Raising a lower bound one operator at a time: 5 electrons in 4 orbitals of the ozonide ion with its O1–O2–O3 angle at 120°

The ozonide ion (O₃⁻, SMILES [O]O[O-], with its heavy atoms numbered from the left), with its O1–O2–O3 angle set to 120°. Bond lengths in Å: O1–O2, O2–O3 1.33. We keep 5 electrons in 4 localized ROHF/cc-pVDZ orbitals of the doublet, and freeze the other 20. Filled in the mean field: 1 = σ(O2–O3), 2 = π(O1–O2). Half filled: 3 = π*(O1–O2–O3). Empty: 4 = σ*(O2–O3).

Let a_p and b_p remove an up and a down electron from orbital p, and E_pq = a_p†a_q + b_p†b_q. Then H = Σ h_pq E_pq + ½ Σ (pq|rs) (E_pq E_rs − δ_qr E_ps) is defined by these rounded integrals, with h_pq = h_qp and (pq|rs) = (qp|rs) = (rs|pq). Any others are set to zero. That can drop small repulsion integrals, apart from their mean field, which we add to h. With that and the rounding, this H is only a model of the active space. Energies are in millihartree.
h11 = −2939, h22 = −2038, h33 = −2049, h44 = −1754, h14 = −279, h23 = 227
(11|11) = 851, (11|22) = 379, (11|33) = 555, (11|44) = 743, (22|22) = 611, (22|33) = 463, (22|44) = 349, (33|33) = 549, (33|44) = 524, (44|44) = 742
(12|12) = 8, (13|13) = 25, (14|14) = 212, (23|23) = 138, (24|24) = 6, (34|34) = 25
(11|14) = 62, (11|23) = −132, (22|14) = 73, (22|23) = 97, (33|14) = 83, (33|23) = −73, (44|14) = −27, (44|23) = −117
(12|13) = −13, (12|24) = 6, (12|34) = −10, (13|24) = −9, (13|34) = 15, (14|23) = −34, (24|34) = −11

E₀ is the lowest energy of this finite-basis H for 5 electrons with total spin 1/2. ⟨H⟩ is linear in the moments γ_pq = ⟨E_pq⟩ and Γ(pq|rs) = ⟨E_pq E_rs⟩ − δ_qr γ_ps, the spin-free one- and two-electron reduced density matrices (RDMs). As H is real, we can take the state to be real, with γ_pq = γ_qp and Γ(pq|rs) = Γ(rs|pq) = Γ(qp|sr). Minimizing ⟨H⟩ over all values of the moments that meet a chosen set of necessary conditions is a semidefinite program, and gives a lower bound (the variational 2-RDM method, or bootstrap).

Our operators are the excitations E_pq, the triplet excitations M_pq = √6 b_p†a_q, the singlet pairs S_pq = b_q a_p + b_p a_q, the triplet pairs T_pq = √6 a_q a_p, the hole pairs S† and T†, and c_p = √2 a_p and c†. The square roots only clear fractions. Averaging a state over all directions of its spin leaves γ and Γ unchanged, so we always do so, for trial states too. Then γ and Γ determine the averages of our operators' products. Normal ordering gives
⟨E_pq†E_rs⟩ = δ_pr γ_qs + Γ(qp|rs)
⟨M_pq†M_rs⟩ = 3δ_pr γ_qs − Γ(qp|rs) − 2Γ(qs|rp)
⟨S_pq†S_rs⟩ = Γ(pr|qs) + Γ(ps|qr)
⟨T_pq†T_rs⟩ = Γ(pr|qs) − Γ(ps|qr)
For holes, add 2δ_pq w_rs + 2δ_rs w_pq − δ_ps w_rq − δ_rq w_ps to each Γ(pq|rs), where w = δ − γ.

The N-representability conditions that we impose are:
- Sum rules, two for the number of electrons and one for the total spin: Σ γ_pp = 5, Σ_r Γ(pq|rr) = 4γ_pq and Σ Γ(pq|qp) = −4.
- Box bounds: 0 ≤ γ_pp ≤ 2, 0 ≤ Γ(pp|qq) ≤ 4, and any other γ is within ±1 and Γ within ±2.
- ⟨A†A⟩ ≥ 0 for each single operator A above.
- The square O†O has ⟨O†O⟩ ≥ 0 for every real combination O of the operators in a chosen basis, so that their moment matrix ⟨A†B⟩ is positive semidefinite. It has a block for each type of operator, and the constant 1 counts as type E. Complete blocks give the P (S, T), Q (S†, T†) and G (E, M) conditions.

This H is small enough to diagonalize, so we do that first. To make a trial state, we take the main kets of the exact lowest state, and optimize and round their amplitudes. This trial state, which we don't normalize, gives an upper bound. In its kets, pq creates the singlet pair a_p†b_q† + a_q†b_p†, pp creates a_p†b_p†, and a lone p creates a_p†.
ψ = 200|11 22 3⟩ − 20|22 44 3⟩ − 3|14 33 2⟩ + 3|22 34 1⟩ + 2|12 33 4⟩
Its energy is U ≈ −7190.955, and its correlation energy, counted from its first ket, is 23. The orbitals hold 1.98, 2.00, 1.00 and 0.02 electrons. By the gap we mean U minus the lower bound, and by a gain or loss a rise or fall of the lower bound. We also solve with complete blocks beforehand, and use that bound and E₀ to judge our progress and decide when to stop.

We start with the operators that come nearest to annihilating ψ, those whose ⟨A†A⟩ in ψ is under 0.3 times its average over all states with this number and spin:
Block E: E12, E13, E14, E21, E23, E24, E34, E44
Block M: all but M31, M32, M33, M41, M42 and M43
Block S: S14, S24, S33, S34, S44
Block S†: all but S34† and S44†
Block T: T14, T24, T34
Block T†: all but T34†
Block c: c4
Block c†: c1†, c2†
The bound is then −7892.

At each step we look for single operators or small groups that would rule out the current minimizer, and shortlist them, mainly by cheap estimates that use ψ. We try each candidate by solving again, and keep the one that raises the bound most per operator. Those that we show or work through are picked afterwards: the winner, and a sample that favours large gains and violations. Choices are made before rounding, and ties or very near ties are broken arbitrarily. Gains, losses and computed bounds follow from the rounded gaps, so a very small gain or loss shows as zero. Moments, matrix entries, weights and other diagnostics are each rounded from unrounded values, so they can disagree in the last digits, or show as zero when small. Numbers are computed in floating point unless they are called proved. Proved bounds are rounded outwards, and the windows between them come from the printed numbers, as do percentages. By the minimizer we mean the optimal moments, taken near their analytic centre if they aren't unique.

The dual solution is a certificate: it writes ⟨H⟩ as the bound plus nonnegative terms, such as weighted squares. A term's slack is its value in ψ, so the slacks add up to the gap and show where the bound, or ψ, falls short. In a tight certificate, an operator's square can therefore have a large weight only if the operator nearly annihilates ψ. A certificate's split into squares isn't unique, so squares that we quote in different places can come from different splits.

Step 1. The gap is 701. We try 28 candidates, and show 11.
Slack in each block or other part of the certificate, leaving out any that rounds to zero: box bounds 681, single operators 9, E 2, M 2, S 2, S† 3, T 1, T† 1.
Terms with most slack, taking at most one from each block: 212(2 + Γ(14|14)) has 382; 68(2 − Γ(14|23)) has 133.
(a) The minimizer has Γ(14|14) = −2 (−0.20 in ψ; coefficient 212 in ⟨H⟩, counting every term with this moment), Γ(11|11) = 2 and Γ(44|44) = 0. For O = S44 + 0.6 S11,
⟨O†O⟩ = 2Γ(44|44) + 0.72Γ(11|11) + 2.4Γ(14|14) = 0.00 + 1.44 − 4.80 = −3.36, against 1.0 in ψ.
Adding S11 would constrain Γ(14|14), whose box-bound term has slack 382. It gains 398.
(b) The minimizer has γ11 = 2, γ44 = 0 and Γ(14|41) = 0. For O = E14 + 0.6 E41,
⟨O†O⟩ = [γ44 + Γ(14|41)] + 0.36[γ11 + Γ(14|41)] + 1.2Γ(14|14) = 0.00 + 0.72 − 2.40 = −1.68, against 0.50 in ψ.
Adding E41 would constrain Γ(14|14), Γ(14|23) and γ14, whose box-bound terms have slack 382 + 133 + 6 = 521. It gains 527.
Gains from other candidates: E43 → 103; M32 → 54; M33 → 68; M41 → 467; M42 → 199; S22 → 12; S34† → 131; S44† → 465; T13 → 27.
We keep E41, which moves an electron from σ(O2–O3) to σ*(O2–O3). To see why E14 and E41 go together, note that E14|22 44 3⟩ = E41|11 22 3⟩. These kets have amplitudes −20 and 200 in ψ, so they cancel in E14 + 0.1 E41. Its square averages to 0.0018 in ψ, against 0.022 for E14 alone. The new certificate has E41 in the square of E14 − 0.32 E23 + 0.21 E41 + 0.06 E44, with weight 499, and its cross terms with E41 supply all of the coefficient 212 of Γ(14|14) in ⟨H⟩.

Step 2. The gap is 174.1. We try 25 candidates.
Slack by part: box bounds 152, E 13, M 2, S 3, S† 4.
Terms with most slack: 30(2 + Γ(13|34)) has 59; 22(2 − Γ(24|34)) has 44; 18(2 − Γ(13|24)) has 36.
The off-diagonal moments that lower the minimizer's energy most, relative to ψ, are Γ(13|34) = −2 (−0.02 in ψ; coefficient 30 in ⟨H⟩), Γ(24|34) = 2 (0.00 in ψ; coefficient −22 in ⟨H⟩), Γ(13|24) = 2 (0.00 in ψ; coefficient −18 in ⟨H⟩) and Γ(14|14) = −0.35 (−0.20 in ψ; coefficient 212 in ⟨H⟩).
As a check, we then solve for each operator not yet in block E, with these gains: the constant → 0.7; E11 → 0.7; E22 → 0.7; E31 → 91.8; E32 → 5.1; E33 → 0.6; E42 → 88.0; E43 → 99.4.
And for each not yet in block M: M31 → 83.1; M32 → 37.2; M33 → 59.0; M41 → 48.2; M42 → 83.8; M43 → 91.0.
And for each not yet in block S: S11 → 10.7; S12 → 35.4; S13 → 56.2; S22 → 11.9; S23 → 43.4.
And for each not yet in block S†: S34† → 94.7; S44† → 69.2.
And for each not yet in block T: T12 → 21.0; T13 → 41.8; T23 → 0.0.
And for each not yet in block T†: T34† → 75.6.
The best of these is also the best of our candidates. We keep E43, which moves an electron from π*(O1–O2–O3) to σ*(O2–O3). The new certificate has E43 in the square of E13 − 0.73 E24 + 0.28 E34 + 0.19 E43 + …, with weight 80, and its cross terms with E43 supply all of the coefficient 30 of Γ(13|34) in ⟨H⟩.

Step 3. The gap is 74.7. We try 22 candidates, and show 11.
Terms with most slack: 18(2 − Γ(13|24)) has 36; the square of E14 − 0.39 E23 + 0.23 E41 + 0.06 E44 with weight 440 has 14; 6.0(2 + Γ(24|24)) has 12.
(a) The minimizer has Γ(13|24) = 2 (0.00 in ψ; coefficient −18 in ⟨H⟩). For A = S12† and B = S34†,
⟨A†A⟩ = 2 − γ11 − γ22 + Γ(11|22) + Γ(12|21) = 0.00
⟨A†B⟩ = Γ(13|24) + Γ(14|23) = 2.22, ⟨B†B⟩ = 2 − γ33 − γ44 + Γ(33|44) + Γ(34|43) = 0.95
So O = A − 0.8B has ⟨O†O⟩ = −2.9, against 0.58 in ψ.
Adding S34† would constrain Γ(13|24), whose box-bound term has slack 36. It gains 39.2.
(b) The minimizer has Γ(13|24) = 2 (0.00 in ψ; coefficient −18 in ⟨H⟩), γ11 = 1.96, γ33 = 1.02, Γ(11|44) = 0.03, Γ(14|23) = 0.22, Γ(14|41) = 0.03, Γ(22|33) = 2.00 and Γ(23|32) = −1.00. For O = M23 + 0.5 M41,
⟨O†O⟩ = [3γ33 − 2Γ(22|33) − Γ(23|32)] + 0.25[3γ11 − 2Γ(11|44) − Γ(14|41)] − [2Γ(13|24) + Γ(14|23)] = 0.06 + 1.45 − 4.22 = −2.71, against 1.5 in ψ.
Adding M41 would constrain Γ(13|24), whose box-bound term has slack 36. It gains 51.1.
(c) The minimizer has Γ(24|24) = −2 (0.00 in ψ; coefficient 6 in ⟨H⟩). For A = S22† and B = S44†,
⟨A†A⟩ = 4 − 4γ22 + 2Γ(22|22) = 0.00
⟨A†B⟩ = 2Γ(24|24) = −4, ⟨B†B⟩ = 4 − 4γ44 + 2Γ(44|44) = 3.86
So O = A + 0.6B has ⟨O†O⟩ = −3.4, against 1.4 in ψ.
Adding S44† would constrain Γ(24|24), whose box-bound term has slack 12. It gains 27.1.
Gains from other candidates: E31 → 36.9; E42 → 43.8; M32 → 37.3; M42 → 42.4; S11 → 10.5; S12 → 36.4; S22 → 11.8; T12 → 19.7.
We keep M41, which moves an electron from σ(O2–O3) to σ*(O2–O3) and flips its spin. Note that M14|22 44 3⟩ = −M41|11 22 3⟩. These kets have amplitudes −20 and 200 in ψ, so they cancel in M14 − 0.1 M41. Its square averages to 0.0010 in ψ, against 0.060 for M14 alone. The new certificate has M41 in the square of M14 + 0.21 M11 − 0.16 M23 − 0.12 M41 + …, with weight 239, and its cross terms with M41 supply 169 of the coefficient 212 of Γ(14|14) in ⟨H⟩.

Step 4. The gap is 23.59. We try 19 candidates, and show 5.
Slack by part: box bounds 12.0, single operators 0.6, E 7.7, M 1.2, S 0.4, S† 1.1, T† 0.6.
(a) The minimizer has Γ(24|24) = −2 (0.00 in ψ; coefficient 6 in ⟨H⟩), γ22 = 1.96, γ44 = 0.03, Γ(22|22) = 1.92 and Γ(44|44) = 0.01. For O = S22† + 0.6 S44†,
⟨O†O⟩ = [4 − 4γ22 + 2Γ(22|22)] + 0.36[4 − 4γ44 + 2Γ(44|44)] + 2.4Γ(24|24) = 0.00 + 1.40 − 4.80 = −3.40, against 1.4 in ψ.
Adding S44† would constrain Γ(24|24), whose box-bound term has slack 12.0. It gains 13.60.
(b) The minimizer has Γ(22|44) = 0.06 and Γ(24|42) = −0.03. For O = M24 − 0.6 M42,
⟨O†O⟩ = [3γ44 − 2Γ(22|44) − Γ(24|42)] + 0.36[3γ22 − 2Γ(22|44) − Γ(24|42)] + 3.6Γ(24|24) = 0.00 + 2.08 − 7.20 = −5.12, against 2.1 in ψ.
Adding M42 would constrain Γ(24|24), whose box-bound term has slack 12.0. It gains 13.68.
(c) For O = E24 + 0.6 E42,
⟨O†O⟩ = [γ44 + Γ(24|42)] + 0.36[γ22 + Γ(24|42)] + 1.2Γ(24|24) = 0.00 + 0.69 − 2.40 = −1.71, against 0.71 in ψ.
Adding E42 would constrain Γ(24|24), whose box-bound term has slack 12.0. It gains 11.57.
Gains from other candidates: M31 → 2.63; S22 → 11.42.
We keep M42, which moves an electron from π(O1–O2) to σ*(O2–O3) and flips its spin.

If a square averages to −v at the minimizer, forcing it up to zero should raise the bound by about kv²/2, where k is its stiffness. A new operator often gains more than that, since it allows other squares too. One extra solve gives the stiffness of every square: 1/k = gᵀ(∇²Φ)⁻¹g, where g is the gradient of that average with respect to the independent moments, and Φ = −μ Σ log det is the interior-point solver's barrier, summed over the blocks and scalar inequalities, at the central path's point with μ = gap/200. These estimates can be a poor guide, so we leave them out at steps where box bounds account for much of the gap, and out of a step's table, or its set of worked examples, if that has an estimate far above the gap.

Step 5. The gap is 9.91. We try 20 candidates, and show 7.
Slack by part: E 5.7, M 2.7, S 0.1, S† 0.7, T† 0.7.
The minimizer has Γ(34|34) = −0.0196 (0.000 in ψ; coefficient 25 in ⟨H⟩), Γ(11|11) = 1.96, Γ(13|13) = −0.001, Γ(14|14) = −0.215, Γ(33|33) = 0.037 and Γ(44|44) = 0.0267. For O = S44 + 0.5 S33 + 0.1 S11,
⟨O†O⟩ = 2Γ(44|44) + 0.5Γ(33|33) + 0.02Γ(11|11) + 2Γ(34|34) + 0.4Γ(14|14) + 0.2Γ(13|13) = 0.0534 + 0.0185 + 0.0392 − 0.0392 − 0.0860 − 0.0002 = −0.0143, against 0.0009 in ψ.
Adding S11 would give the enlarged matrix the lowest eigenvalue −0.012, whose eigenvector's square has stiffness 660, which suggests a gain of 0.05. It gains 0.07.
Other candidates:
add | lowest eigenvector of the enlarged matrix | eigenvalue −v | eigenvector's square in ψ | k | kv²/2 | gain
1 | E14 + 0.1 E41 − 0.08 E23 + 0.05 + … | −0.0022 | 0.0031 | 4600 | 0.01 | 0.12
E11 | E14 + 0.1 E41 − 0.08 E23 + 0.023 E11 + … | −0.0021 | 0.0030 | 4900 | 0.01 | 0.10
E32 | E14 − 0.2 E32 + 0.1 E41 − 0.03 E44 + … | −0.041 | 0.025 | 2600 | 2.2 | 3.88
E33 | E14 + 0.1 E41 − 0.08 E23 + 0.05 E33 + … | −0.0023 | 0.0031 | 4400 | 0.01 | 0.11
M32 | M14 + 0.2 M11 − 0.1 M41 + 0.08 M32 + … | −0.020 | 0.018 | 840 | 0.17 | 0.56
S34† | 0.8 S12† − 0.5 S13† − 0.2 S34† + … | −0.056 | 0.043 | 540 | 0.85 | 1.03
We keep E32, which moves an electron from π(O1–O2) to π*(O1–O2–O3). The new certificate has E32 in the square of E14 − 0.21 E23 + 0.11 E41 − 0.06 E32 + …, with weight 334, and its cross terms with E32 supply −41 of the coefficient −68 of Γ(14|23) in ⟨H⟩.

Step 6. The gap is 6.03. We try 17 candidates, and show 9.
Slack by part: E 3.9, M 1.2, S 0.1, S† 0.7, T† 0.1.
(a) The minimizer has Γ(13|34) = −0.167 (−0.02 in ψ; coefficient 30 in ⟨H⟩), Γ(11|44) = 0.011 (0.001 in ψ), γ11 = 1.97, γ33 = 1.00, γ44 = 0.032, Γ(14|14) = −0.217, Γ(14|33) = −0.07, Γ(14|41) = −0.004 and Γ(33|33) = 0.00. For O = M14 − 0.1 M33 − 0.1 M41,
⟨O†O⟩ = [3γ44 − 2Γ(11|44) − Γ(14|41)] + 0.01[3γ33 − 3Γ(33|33)] + 0.01[3γ11 − 2Γ(11|44) − Γ(14|41)] + 0.18[2Γ(13|34) + Γ(14|33)] + 0.6Γ(14|14) = 0.078 + 0.030 + 0.059 − 0.073 − 0.130 = −0.036, against 0.022 in ψ.
Adding M33 would give eigenvalue −0.040 and stiffness 38, so we expect 0.03. It gains 2.02.
(b) The minimizer has Γ(11|33) = 1.98, Γ(13|31) = −0.97, Γ(33|44) = 0.032 and Γ(34|43) = −0.025. For O = S34 + 0.2 S13,
⟨O†O⟩ = [Γ(33|44) + Γ(34|43)] + 0.04[Γ(11|33) + Γ(13|31)] + 0.4[Γ(13|34) + Γ(14|33)] = 0.007 + 0.040 − 0.095 = −0.048, against 0.039 in ψ.
Adding S13 would give eigenvalue −0.047 and stiffness 700, so we expect 0.77. It gains 0.91.
(c) The minimizer has Γ(11|11) = 1.961 (1.977 in ψ). For A = S11† and B = S44†,
⟨A†A⟩ = 4 − 4γ11 + 2Γ(11|11) = 0.028
⟨A†B⟩ = 2Γ(14|14) = −0.43, ⟨B†B⟩ = 4 − 4γ44 + 2Γ(44|44) = 3.93
So O = A + 0.1B has ⟨O†O⟩ = −0.019, against 0 in ψ.
Adding S44† would give eigenvalue −0.032 and stiffness 1600, so we expect 0.82. It gains 0.90.
Gains from other candidates: the constant → 1.04; E31 → 1.65; E42 → 0.03; M32 → 0.20; M43 → 0.24; T34† → 0.02.
We keep M33, which flips the spin in π*(O1–O2–O3). The new certificate has M33 in the square of M14 + 0.29 M44 + 0.24 M11 − 0.1 M41 − 0.03 M33 + …, with weight 143, and its cross terms with M33 supply 18 of the coefficient 30 of Γ(13|34) in ⟨H⟩.

Step 7. The gap is 4.01. We try 18 candidates, and show 9.
Slack by part: single operators 0.06, E 1.72, M 1.45, S 0.16, S† 0.54, T† 0.08.
Terms with most slack: the square of E24 − 0.62 E13 + 0.22 E21 + 0.2 E12 + … with weight 88 has 1.3; the square of M14 − 0.91 M23 − 0.39 M44 − 0.32 M22 + … with weight 26 has 0.6.
(a) The minimizer has Γ(11|11) = 1.961 (1.977 in ψ). For A = S11† and B = S44†,
⟨A†A⟩ = 4 − 4γ11 + 2Γ(11|11) = 0.018
⟨A†B⟩ = 2Γ(14|14) = −0.41, ⟨B†B⟩ = 4 − 4γ44 + 2Γ(44|44) = 3.93
So O = A + 0.1B has ⟨O†O⟩ = −0.025, against 0 in ψ.
Adding S44† would give eigenvalue −0.038 and stiffness 2100, so we expect 1.5. It gains 1.32.
(b) The minimizer has γ44 = 0.030 (0.021 in ψ) and γ23 = −0.04 (0.00 in ψ; coefficient 454 in ⟨H⟩). For A = T24†, B = T13† and C = T34†,
⟨A†A⟩ = 6 − 3γ22 − 3γ44 + Γ(22|44) − Γ(24|42) = 0.010
⟨A†B⟩ = Γ(12|34) − Γ(14|32) = 0.021, ⟨B†B⟩ = 6 − 3γ11 − 3γ33 + Γ(11|33) − Γ(13|31) = 0.046
⟨A†C⟩ = −3γ23 + Γ(23|44) − Γ(24|43) = 0.13, ⟨B†C⟩ = 3γ14 + Γ(13|34) − Γ(14|33) = −0.12, ⟨C†C⟩ = 6 − 3γ33 − 3γ44 + Γ(33|44) − Γ(34|43) = 2.94
So O = A − 0.5B − 0.07C has ⟨O†O⟩ = −0.012, against 0.013 in ψ.
Adding T34† would give eigenvalue −0.012 and stiffness 2900, so we expect 0.21. It gains 0.25.
(c) The minimizer has Γ(13|24) = 0.14 (0.00 in ψ; coefficient −18 in ⟨H⟩) and Γ(11|44) = 0.013 (0.001 in ψ). For A = M14, B = M32 and C = M41,
⟨A†A⟩ = 3γ44 − 2Γ(11|44) − Γ(14|41) = 0.069
⟨A†B⟩ = −2Γ(13|24) − Γ(14|23) = −0.33, ⟨B†B⟩ = 3γ22 − 2Γ(22|33) − Γ(23|32) = 2.99
⟨A†C⟩ = −3Γ(14|14) = 0.62, ⟨B†C⟩ = −2Γ(12|34) − Γ(14|32) = −0.03, ⟨C†C⟩ = 3γ11 − 2Γ(11|44) − Γ(14|41) = 5.91
So O = A + 0.1B − 0.1C has ⟨O†O⟩ = −0.031, against 0.025 in ψ.
Adding M32 would give eigenvalue −0.038 and stiffness 1300, so we expect 0.94. It gains 1.52.
Gains from other candidates: the constant → 0.35; E31 → 1.15; E42 → 0.52; M31 and M43 → 1.56; S11 → 0.13; S12 → 0.01.
We keep M32, which moves an electron from π(O1–O2) to π*(O1–O2–O3) and flips its spin. The new certificate has M32 in the square of M14 − 0.1 M41 + 0.09 M11 + 0.02 M32 + …, with weight 195, and its cross terms with M32 supply −15 of the coefficient −18 of Γ(13|24) in ⟨H⟩.

Step 8. The gap is 2.488. We try 15 candidates, and show 8.
Terms with most slack: the square of E24 − 0.25 E13 + 0.22 E21 − 0.11 E34 + … with weight 120 has 0.9; the square of M14 + 0.12 M44 + 0.12 M11 − 0.1 M41 + … with weight 199 has 0.32.
add | eigenvector | −v | in ψ | k | kv²/2 | gain
E11 | E14 + 0.1 E41 + 0.07 E23 + 0.02 E11 + … | −0.0015 | 0.0010 | 120000 | 0.14 | 0.211
E31 | 0.7 E34 − 0.7 E21 + 0.07 E31 + 0.05 E13 + … | −0.0038 | 0.0047 | 4900 | 0.035 | 0.045
M31 | M24 − 0.2 M34 − 0.1 M21 + 0.04 M31 + … | −0.0037 | 0.0056 | 15000 | 0.10 | 0.092
M43 | M24 − 0.2 M13 − 0.2 M34 + 0.08 M43 + … | −0.018 | 0.025 | 1800 | 0.29 | 0.418
S11 | 0.8 S44 + 0.6 S33 + 0.08 S11 − 0.04 S14 | −0.0073 | 0.0012 | 3300 | 0.088 | 0.078
S34† | 0.9 S12† − 0.4 S13† − 0.07 S34† + 0.06 S24† | −0.0038 | 0.0028 | 4900 | 0.035 | 0.035
S44† | 0.7 S23† − 0.6 S11† − 0.3 S22† − 0.1 S44† + … | −0.023 | 0.0048 | 1700 | 0.45 | 0.653
T34† | 0.8 T24† − 0.4 T13† − 0.4 T12† − 0.04 T34† | −0.0041 | 0.0034 | 3100 | 0.026 | 0.063
We keep S44†, which puts a singlet pair into σ*(O2–O3). The new certificate has S44† in the square of S23† + 0.86 S14† − 0.34 S22† − 0.06 S44† + …, with weight 78, and its cross terms with S44† supply −18 of the coefficient −22 of Γ(24|34) in ⟨H⟩.

Step 9. The gap is 1.835. We try 13 candidates, and show 9.
Terms with most slack: the square of M14 + 0.13 M44 − 0.1 M41 − 0.06 M22 + … with weight 200 has 0.40; the square of S14† + 0.47 S23† − 0.19 S22† − 0.16 S11† + … with weight 114 has 0.35.
(a) The minimizer has Γ(14|23) = 0.058 (0.040 in ψ; coefficient −68 in ⟨H⟩) and Γ(14|22) = −0.07 (−0.03 in ψ; coefficient 146 in ⟨H⟩). For A = E14, B = E41, C = E32 and D = E22,
⟨A†A⟩ = γ44 + Γ(14|41) = 0.0241
⟨A†B⟩ = Γ(14|14) = −0.2026, ⟨B†B⟩ = γ11 + Γ(14|41) = 1.98
⟨A†C⟩ = Γ(14|23) = 0.0582, ⟨B†C⟩ = Γ(14|32) = −0.006, ⟨C†C⟩ = γ22 + Γ(23|32) = 1.00
⟨A†D⟩ = Γ(14|22) = −0.070, ⟨B†D⟩ = Γ(14|22) = −0.07, ⟨C†D⟩ = Γ(22|23) = −0.01, ⟨D†D⟩ = γ22 + Γ(22|22) = 3.99
So O = A + 0.1B − 0.06C + 0.02D has ⟨O†O⟩ = −0.0014, against 0.0011 in ψ.
Adding E22 would give eigenvalue −0.0015 and stiffness 120000, so we expect 0.14. It gains 0.249.
(b) The minimizer has Γ(34|34) = −0.0053 (0.000 in ψ; coefficient 25 in ⟨H⟩), Γ(11|11) = 1.97, Γ(13|13) = 0.000, Γ(14|14) = −0.203, Γ(33|33) = 0.0027 and Γ(44|44) = 0.0231. For O = S33 + S44 + 0.1 S11,
⟨O†O⟩ = 2Γ(33|33) + 2Γ(44|44) + 0.02Γ(11|11) + 4Γ(34|34) + 0.4Γ(13|13) + 0.4Γ(14|14) = 0.0054 + 0.0462 + 0.0394 − 0.0212 + 0.0000 − 0.0812 = −0.0114, against 0.0038 in ψ.
Adding S11 would give eigenvalue −0.0054 and stiffness 6300, so we expect 0.092. It gains 0.060.
Gains from other candidates: the constant → 0.239; E11 → 0.239; E42 → 0.003; M31 → 0.153; M43 → 0.027; S34† → 0.227; T34† → 0.031.
We keep E22, which counts the electrons in π(O1–O2).

Step 10. The gap is 1.586. We try 12 candidates, and show 8.
(a) The minimizer has Γ(22|44) = 0.045 (0.041 in ψ) and Γ(23|44) = −0.005 (0.000 in ψ; coefficient −234 in ⟨H⟩). For A = M24, B = M34, C = M43 and D = M42,
⟨A†A⟩ = 3γ44 − 2Γ(22|44) − Γ(24|42) = 0.00257
⟨A†B⟩ = −2Γ(23|44) − Γ(24|43) = 0.0076, ⟨B†B⟩ = 3γ44 − 2Γ(33|44) − Γ(34|43) = 0.035
⟨A†C⟩ = −3Γ(24|34) = −0.059, ⟨B†C⟩ = −3Γ(34|34) = 0.02, ⟨C†C⟩ = 3γ33 − 2Γ(33|44) − Γ(34|43) = 2.97
⟨A†D⟩ = −3Γ(24|24) = 0.057, ⟨B†D⟩ = −3Γ(24|34) = −0.06, ⟨C†D⟩ = 3γ23 − 2Γ(23|44) − Γ(24|43) = −0.03, ⟨D†D⟩ = 3γ22 − 2Γ(22|44) − Γ(24|42) = 5.93
So O = A − 0.2B + 0.02C − 0.01D has ⟨O†O⟩ = −0.0012, against 0.0048 in ψ.
Adding M43 would give eigenvalue −0.0015 and stiffness 16000, so we expect 0.018. It gains 0.019.
(b) The minimizer has Γ(22|44) = 0.045 (0.041 in ψ) and Γ(23|44) = −0.005 (0.000 in ψ; coefficient −234 in ⟨H⟩). For A = M24, B = M34 and C = M31,
⟨A†A⟩ = 3γ44 − 2Γ(22|44) − Γ(24|42) = 0.0026
⟨A†B⟩ = −2Γ(23|44) − Γ(24|43) = 0.0076, ⟨B†B⟩ = 3γ44 − 2Γ(33|44) − Γ(34|43) = 0.035
⟨A†C⟩ = −Γ(13|24) − 2Γ(14|23) = −0.103, ⟨B†C⟩ = 3γ14 − Γ(13|34) − 2Γ(14|33) = 0.05, ⟨C†C⟩ = 3γ11 − 2Γ(11|33) − Γ(13|31) = 2.96
So O = A − 0.3B + 0.04C has ⟨O†O⟩ = −0.0035, against 0.0032 in ψ.
Adding M31 would give eigenvalue −0.0045 and stiffness 10000, so we expect 0.10. It gains 0.108.
Gains from other candidates: the constant → 0.044; E31 → 0.121; E42 → 0.007; S11 → 0.097; S34† → 0.233; T34† → 0.015.
We keep S34†, which puts a singlet pair into π*(O1–O2–O3) and σ*(O2–O3). Note that S12†|12 33 4⟩ = 2 S34†|11 22 3⟩ and S12†|14 33 2⟩ = −S34†|11 22 3⟩. In ψ, |12 33 4⟩, |14 33 2⟩ and |11 22 3⟩ have amplitudes 2, −3 and 200, so they cancel in S12† − 0.035 S34†. Its square averages to 0.000001 in ψ, against 0.0012 for S12† alone. The new certificate has S34† in the square of S12† − 0.25 S13† − 0.07 S24† − 0.06 S34†, with weight 108, and its cross terms with S34† supply −13 of the coefficient −68 of Γ(14|23) in ⟨H⟩.

With 10 operators added, the bound is −7192.308 and the gap is 1.353. We stop here, because little is left to gain in this way.

To judge what completing one block would gain, we can add up kv²/2 over the negative eigenvectors that it would have at the last minimizer:
block | lowest eigenvalue | Σ kv²/2 | gain
E | −0.0015 | 0.013 | 0.029
M | −0.0033 | 0.079 | 0.103
S | −0.012 | 0.29 | 0.121
T | 0.0018 | 0 | 0.000
T† | −0.00077 | 0.007 | 0.015
Completing every block, which gives all of P, Q and G, would leave a gap of 1.097. Adding the T1 and T2 conditions as well, ⟨O†O + OO†⟩ ≥ 0 for every cubic O, would leave 0.163.

To see which of the first 9 choices still matter, we take each out of the final basis in turn:
operators | gain when added | loss if removed now
E41 | 527 | 6.32
E43 | 99.4 | 0.001
M41 | 51.1 | 3.55
M42 | 13.68 | 0.007
E32 | 3.88 | 4.02
M33 | 2.02 | 2.78
M32 | 1.52 | 0.171
S44† | 0.653 | 0.869
E22 | 0.249 | 0.255

The sum-of-squares certificate for the conditions that we chose, rounded to rational numbers and verified in exact arithmetic, proves E₀ ≥ −7192.308. These are some of its main squares:
weight | operator | slack
502 | E14 + 0.1 E41 − 0.08 E23 − 0.04 E32 + … | 0.05
293 | S23† + 0.34 S22† − 0.09 S11† + 0.06 S33† + … | 0.11
175 | M14 + 0.18 M44 − 0.1 M41 + 0.05 M23 + … | 0.43
168 | S22† + 0.16 S33† + 0.1 S11† + 0.03 S14† + … | 0.06
108 | S12† − 0.25 S13† − 0.07 S24† − 0.06 S34† | 0.10
53 | M21 − 0.24 M13 − 0.14 M34 + 0.09 M12 + … | 0.12
Since E14 puts an electron into the nearly full σ(O2–O3), it nearly annihilates ψ, and its square averages to only 0.022 there.

With the trial state, we have proved −7192.308 ≤ E₀ ≤ −7190.954, a window of 1.354, or 5.9% of ψ's correlation energy. Our earlier diagonalization gave E₀ ≈ −7191.115, so the lower bound is off by 1.193 and the upper by 0.161.